¹³⁵Sn in the f7/2–p3/2–p1/2–h9/2–f5/2 shell model with pairing and quadrupole forces, spin 1/2

¹³⁵Sn is modelled as three neutrons outside an inert ¹³²Sn core, in the finite basis of the orbits 1f7/2, 2p3/2, 2p1/2, 0h9/2 and 1f5/2 at ε = 0, 0.9, 1.4, 1.6 and 2 MeV. They interact only through pairing of time-reversed states, with G = 0.1 MeV (so that a J = 0 pair in one orbit gains (j + ½)G), and the force −0.01 MeV·(r₁r₂/b²)² P₂(cos θ₁₂) between distinct nucleons, for oscillator orbitals of length b. Bound E, the lowest of the 24 levels with spin I = 1/2.

Bounds are rounded outwards (lower ones down, upper ones up). Gaps come from the printed numbers, and each set of other percentages is rounded to sum to 100%, counting any unlisted rest.

Some diagonal elements of the interaction V, in MeV:
f7/2–f7/2, J = 0, 2, 4, 6: −0.50, −0.05, 0.03, 0.03
f7/2–p3/2, J = 2…5: −0.06, 0.03, 0.01, 0.06
f7/2–p1/2, J = 3, 4: 0, 0
p3/2–p3/2, J = 0, 2: −0.28, 0.05
p3/2–p1/2, J = 1, 2: 0.08, 0.02
p1/2–p1/2, J = 0: −0.10
Between J = 0 pairs in f7/2, p3/2, p1/2, h9/2, f5/2, V ≈ [−0.50, −0.41, −0.20, −0.45, −0.36; −0.41, −0.28, −0.26, −0.32, −0.27; −0.20, −0.26, −0.10, −0.22, −0.30; −0.45, −0.32, −0.22, −0.60, −0.47; −0.36, −0.27, −0.30, −0.47, −0.40].

Average over all determinants of (f7/2)³. Pair counts times means of the unrounded V are 3·9×10⁻⁵ for f7/2–f7/2. With Σε = 0, this centroid, taken without regard to spin, is 0.00.

H is the sum over 3 pairs of V + (ε₁ + ε₂)/2, whose lowest eigenvalues are at least −0.986 (J = 0), −0.062 (J = 2), 0.009 (J = 4) and 0.031 (J = 6). So E ≥ 3·(−0.986) ≥ −2.96. By Sasaki's bound one pair state holds at most (3 − 1)/2 = one pair, so filling the multiplets gives E ≥ 1·(−0.986) + 2·(−0.062) ≥ −1.11.

Minimizing ⟨H⟩ over two-body density matrices that obey necessary conditions gives a lower bound. Coupled to good angular momentum, the matrix has 241 entries, with ⟨I²⟩ = 3/4. D, Q and G require ⟨O†O⟩ ≥ 0 for O = aa, a†a† and a†a, and T1 and T2 require ⟨O†O + OO†⟩ ≥ 0 for a†a†a† and a†a†a, in blocks labelled by the rank of O. Where a row's optimum clearly violates a block not yet imposed, one is named.
conditions | blocks, largest size | E ≥ | gap | violated eigenvalue | time
D | 9, 11 | −1.88 | 143% | G(3): −0.16 | 60 ms
DQ | 18, 11 | −1.88 | 143% | G(3): −0.16 | 0.1 s
DG | 19, 20 | −1.00 | 93% | T2(3/2): −0.0052 | 0.2 s
DQG | 28, 20 | −1.00 | 93% | T2(3/2): −0.0052 | 0.2 s
+T1 | 40, 65 | −1.00 | 93% | T2(3/2): −0.0052 | 3 s
+T2 | 53, 204 | −0.98 | 91% | – | 47 s
From above, diagonalization (417 states, 40 ms) gives 0.63. So −0.98 ≤ E ≤ 0.63 MeV, with the lower bound from the +T2 row, whose own certificate isn't printed. Gaps to that upper bound are shares of 1.76 MeV, the depth of V's lowest eigenvalue.

In the trial state, the DQG certificate's squares make up its gap of 1.63 MeV (G 98%, D 2%). Of its 10 G blocks, these matter most. Listed, from unrounded values, are the lowest eigenvalue at the DQ optimum, the MeV lost if the block is dropped, its squares' value in the trial state, and the main transitions in its leading square.
block | eigenvalue | loss | value | transitions
(5) | −0.06 | 0.042 | 0.16 | 21% h9/2→h9/2, 17% f5/2→f7/2, 17% h9/2→p3/2
(3) | −0.16 | 0.028 | 0.50 | 50% h9/2→h9/2, 15% f5/2→h9/2, 12% h9/2→f5/2
(1) | −0.08 | 0.0085 | 0.23 | 58% h9/2→h9/2, 14% f5/2→f7/2, 9% f7/2→f7/2

The orbits' occupations (uncertified), and the number of pairs in the fullest J = 0 state:
optimum | f7/2 | p3/2 | p1/2 | h9/2 | f5/2 | pairs
DQ | 2.31 | 0.32 | 0.08 | 0.16 | 0.12 | 1.96
DQG | 2.67 | 0.17 | 0.03 | 0.09 | 0.04 | 1.34
+T1 | 2.67 | 0.17 | 0.03 | 0.09 | 0.04 | 1.34
+T2 | 2.68 | 0.16 | 0.03 | 0.09 | 0.04 | 1.33
diagonalization | 1.86 | 0.21 | 0.85 | 0.05 | 0.03 | 0.85

The lowest level of each of these spins, with the same H, has these two lower bounds and upper bound:
I | DQG | +T2 | E ≤
1/2 | −1.00 | −0.98 | 0.63
3/2 | −0.98 | −0.94 | −0.02
5/2 | −0.93 | −0.86 | −0.06
7/2 | −0.86 | −0.74 | −0.54
9/2 | −0.74 | −0.59 | 0.07
11/2 | −0.58 | −0.41 | 0.02
13/2 | −0.38 | −0.19 | 0.99
These figures can't order I = 1/2, 3/2, 5/2 or 9/2 against I = 7/2. Above the I = 7/2 level, I = 11/2 lies at 0.13 to 0.76 and I = 13/2 lies at 0.35 to 1.73 MeV.